The best constant in an uncertainty relation for ⟨r⁶⟩

(a) For a particle in two dimensions and ħ = 1, let K be the infimum of ⟨p²⟩⟨r⁶⟩^(1/3) over states with angular momentum ℓ = 1. Enclose K, and compare it with Heisenberg's 4 for ⟨p²⟩⟨r²⟩.
(b) For a particle in two dimensions and ħ = 1, let K be the infimum of ⟨p²⟩⟨r⁶⟩^(1/3) over states with angular momentum ℓ = 2. Enclose K, and compare it with Heisenberg's 9 for ⟨p²⟩⟨r²⟩.

Bounds are rounded outwards (lower ones down, upper ones up). Gaps and percentages come from the rounded numbers as printed, and a percentage after “at least” is rounded down.

(a) Dilating a state turns ⟨p²⟩ + ⟨r⁶⟩ into ⟨p²⟩/s² + s⁶⟨r⁶⟩. Minimizing over dilations shows that for H = p² + V, with V = r⁶, the lowest energy E₀ with angular momentum ℓ = 1 satisfies K = (3·2^(1/3)/8)E₀^(4/3). Writing ψ = re^(iθ)f(r) makes f a radial function in 4 dimensions, with ∇²f = f″ + 3f′/r and weight r³.

For real W(r), integrating ‖f′ + Wf‖² by parts gives H = A†A + U, with A = d/dr + W and U = V + div W − W², where div W = W′ + 3W/r (it is enough to treat f that vanish near r = 0). As A†A ≥ 0, E₀ ≥ inf U, and a number lies under U if the difference can be written with no negative term.

With W = ar, U = r⁶ − a²r² + 4a, and inf U is largest near a = 1.86. For W = 2r,
  div W = 8 and W² = 4r²
  U = r⁶ − 4r² + 8
  U − 39/8 = r⁶ − 4r² + 25/8 = r²(r² − 1)² + 2(r² − 5/4)² ≥ 0
so E₀ ≥ 39/8 = 4.875. Hence K ≥ (3·2^(1/3)/8)(39/8)^(4/3) = 117·78^(1/3)/128 > 3.905.

With W = br³ + ar, U = (1 − b²)r⁶ − 2abr⁴ + (6b − a²)r² + 4a, and inf U is largest near a = 1.52 and b = 0.577. For W = 3r³/5 + 38r/25,
  div W = 18r²/5 + 152/25 and W² = 9r⁶/25 + 228r⁴/125 + 1444r²/625
  U = 16r⁶/25 − 228r⁴/125 + 806r²/625 + 152/25
  U − 121/20 = 16r⁶/25 − 228r⁴/125 + 806r²/625 + 3/100 = (16/25)r²(r² − 29/20)² + (4/125)(r² − 7/8)² + 11/2000 ≥ 0
so E₀ ≥ 121/20 = 6.05. Hence K ≥ (3·2^(1/3)/8)(121/20)^(4/3) > 5.208.

Upper bound. The mean energy of any trial state is at least E₀. The state f = e^(−ar²/2) has ⟨rⁿ⁺²⟩/⟨rⁿ⟩ = (n + 4)/(2a), and kinetic energy 2a. So ⟨H⟩ = 2a + 24/a³, which has a minimum near a = 2.45, and a = 5/2 gives E₀ ≤ 5 + 192/125 = 817/125 = 6.536.

A more flexible state does better. Take f = (1 + 4r²/3)φ with φ = e^(−5r²/3), so that f′/φ = −40r³/9 − 2r/3. Averaging over the normalized φ², ⟨rⁿ⁺²⟩/⟨rⁿ⟩ = 3(n + 4)/20, so ⟨r²⟩ = 3/5, ⟨r⁴⟩ = 27/50, ⟨r⁶⟩ = 81/125, ⟨r⁸⟩ = 243/250 and ⟨r¹⁰⟩ = 2187/1250. Then
  norm = ⟨16r⁴/9 + 8r²/3 + 1⟩ = 24/25 + 8/5 + 1 = 89/25
  kinetic = ⟨1600r⁶/81 + 160r⁴/27 + 4r²/9⟩ = 64/5 + 16/5 + 4/15 = 244/15
  potential = ⟨16r¹⁰/9 + 8r⁸/3 + r⁶⟩ = 1944/625 + 324/125 + 81/125 = 3969/625
and E₀ ≤ (244/15 + 3969/625)/(89/25) = 42407/6675 < 6.354. The same formula turns these into K ≤ (3·2^(1/3)/8)(6.536)^(4/3) < 5.774 and K ≤ (3·2^(1/3)/8)(6.354)^(4/3) < 5.561.

So 5.208 ≤ K ≤ 5.561, a gap of 6.4% of K itself. Numerically (uncertified) K ≈ 5.4957. On the same scale the lower bounds 3.905 and 5.208 miss it by 29% and 5.2%, and the upper bounds 5.774 and 5.561 by 5.1% and 1.2%. Heisenberg's constant 4 is valid but at least 23% too small.

(b) Minimizing over dilations shows that for H = p² + V, with V = r⁶, the lowest energy E₀ with angular momentum ℓ = 2 satisfies K = (3·2^(1/3)/8)E₀^(4/3). Writing ψ = r²e^(2iθ)f(r) makes f a radial function in 6 dimensions, with ∇²f = f″ + 5f′/r and weight r⁵.

For real W(r), integrating ‖f′ + Wf‖² by parts gives H = A†A + U, with A = d/dr + W and U = V + div W − W², where div W = W′ + 5W/r (it is enough to treat f that vanish near r = 0).

With W = ar, U = r⁶ − a²r² + 6a, and inf U is largest near a = 2.28. For W = 2r,
  div W = 12 and W² = 4r²
  U = r⁶ − 4r² + 12
  U − 71/8 = r⁶ − 4r² + 25/8 = r²(r² − 1)² + 2(r² − 5/4)² ≥ 0
so E₀ ≥ 71/8 > 8.87. Hence K ≥ (3·2^(1/3)/8)(71/8)^(4/3) > 8.68.

Upper bound. The state f = e^(−ar²/2) has ⟨rⁿ⁺²⟩/⟨rⁿ⟩ = (n + 6)/(2a), and kinetic energy 3a. So ⟨H⟩ = 3a + 60/a³, which has a minimum near a = 2.78, and a = 3 gives E₀ ≤ 9 + 20/9 = 101/9 < 11.223.

A more flexible state does better. Take f = (1 + 3r²)φ with φ = e^(−2r²), so that f′/φ = 2r − 12r³. Averaging over the normalized φ², ⟨rⁿ⁺²⟩/⟨rⁿ⟩ = (n + 6)/8, so ⟨r²⟩ = 3/4, ⟨r⁴⟩ = 3/4, ⟨r⁶⟩ = 15/16, ⟨r⁸⟩ = 45/32 and ⟨r¹⁰⟩ = 315/128. Then
  norm = ⟨9r⁴ + 6r² + 1⟩ = 27/4 + 9/2 + 1 = 49/4
  kinetic = ⟨144r⁶ − 48r⁴ + 4r²⟩ = 135 − 36 + 3 = 102
  potential = ⟨9r¹⁰ + 6r⁸ + r⁶⟩ = 2835/128 + 135/16 + 15/16 = 4035/128
and E₀ ≤ (102 + 4035/128)/(49/4) = 17091/1568 < 10.900. The same formula turns these into K ≤ (3·2^(1/3)/8)(11.223)^(4/3) < 11.88 and K ≤ (3·2^(1/3)/8)(10.900)^(4/3) < 11.42.

Power means grow with the power, so Heisenberg's relation gives K ≥ 9, which beats completing the square here.

So 9.00 ≤ K ≤ 11.42, a gap of 21% of K itself. Numerically (uncertified) K ≈ 11.310. On the same scale the lower bounds 8.68 and 9.00 miss it by 23% and 20%, and the upper bounds 11.88 and 11.42 by 5.0% and 0.97%.